Ground state of a quantum tree with two Dirichlet ends

The wires are BE, FO of length 1; AB, AC, FI, BO of length 2; AD, DF, DG, FH of length 3. On each, the Hamiltonian is −d²/dx². At an end marked O, ψ = 0. At the vertices A to I, ψ is continuous and its outgoing slopes add up to zero. Bound the lowest level λ₁.

Bounds are rounded outwards (lower ones down, upper ones up), and the tabulated energies are rounded up. Gaps come from the printed bounds.

The total length is 22, and cutting AC, BE, DG, FH or FI would isolate a part from O, so rearrangement onto an interval with one free end gives λ₁ ≥ π²/1936 ≥ 0.00509.

The torsion function w solves −w″ = 1. Its vertex values, named after the vertices, obey Σ(own − neighbour's)/ℓ = Σℓ/2, summed over a vertex's wires, of lengths ℓ:

8A − 3B − 3C − 2D = 21
−A + 4B − 2E = 5
−A + C = 2
−2A + 6D − 2F − 2G = 27
−2B + 2E = 1
−2D + 13F − 2H − 3I = 27
−2D + 2G = 9
−2F + 2H = 9
−F + I = 2

So (A, B, C, D, E, F, G, H, I) = (584, 358, 628, 626, 369, 272, 725, 371, 316)/22.

wire | ℓ | w, with x from the first end | maximum | ∫w | ∫w²
AB | 2 | 292/11 − 91x/22 − x²/2 | 292/11 at A | 1435/33 | 963.1
AC | 2 | 292/11 + 2x − x²/2 | 314/11 at C | 1840/33 | 1555.2
AD | 3 | 292/11 + 47x/22 − x²/2 | 28.83 at x = 47/22 | 339/4 | 2395.4
BE | 1 | 179/11 + x − x²/2 | 369/22 at E | 548/33 | 275.8
DF | 3 | 313/11 − 85x/22 − x²/2 | 313/11 at D | 2793/44 | 1408.2
DG | 3 | 313/11 + 3x − x²/2 | 725/22 at G | 1038/11 | 2973.6
FH | 3 | 136/11 + 3x − x²/2 | 371/22 at H | 507/11 | 713.5
FI | 2 | 136/11 + 2x − x²/2 | 158/11 at I | 904/33 | 375.9
BO | 2 | 179/11 − 157x/22 − x²/2 | 179/11 at B | 559/33 | 187.6
FO | 1 | 136/11 − 261x/22 − x²/2 | 136/11 at F | 6.27 | 52.0

For a positive function, the least value of −w″/w is a lower bound (Barta), so λ₁ ≥ 1/max w ≥ 0.03034. As a trial state, w gives λ₁ ≤ ∫w/∫w² ≈ 455.1/10900, at most 0.04176.

A bound on λ₂ comes from the trace of the Green function. Between vertices it is the inverse R of the conductance matrix, and 11R has the lower triangle

A: 28
B: 14 18
C: 28 14 50
D: 16 8 16 28
E: 14 18 14 8 29
F: 4 2 4 7 2 10
G: 16 8 16 28 8 7 61
H: 4 2 4 7 2 10 7 43
I: 4 2 4 7 2 10 7 10 32

Setting ψ = 0 at all vertices lowers no level, and reduces Σ1/λₙ by T = Σℓ(Rᵤᵤ + Rᵤᵥ + Rᵥᵥ)/3 = (120 + 212 + 216 + 65 + 135 + 351 + 189 + 104 + 36 + 10)/33 = 1438/33. It leaves the lowest levels π²/9 and π²/9. So 1/λ₁ ≤ T + 9/π², or λ₁ ≥ 0.02247, and 1/λ₂ ≤ T + 18/π² − 1/0.04176, or λ₂ ≥ 0.0466.

The energy of w is 455.1/10900 ≈ 0.04175, and its variance is 22/10900 − 0.04175² ≈ 0.000275. Temple's bound is 0.04175 − 0.000275/(0.0466 − 0.04175), which leaves nothing. Each further step solves −v″ = w and replaces w by v. The table gives its energy and variance, and Temple's bound both with λ₂ ≥ 0.0466 and with λ₂ ≥ 0.128, which an exact count of levels proves.

step | upper | variance | lower, with 0.0466 | with 0.128 | smaller gap/upper | time so far
1 | 0.041754 | 0.000275 | no bound | 0.03856 | 7.6% | <1 ms
2 | 0.040642 | 8.416×10⁻⁶ | 0.039229 | 0.040545 | 0.24% | 2 ms
3 | 0.04057592 | 5.55×10⁻⁷ | 0.0404837 | 0.0405695 | 0.016% | 4 ms
4 | 0.0405712192 | 4.1112×10⁻⁸ | 0.04056439 | 0.04057074 | 0.0012% | 6 ms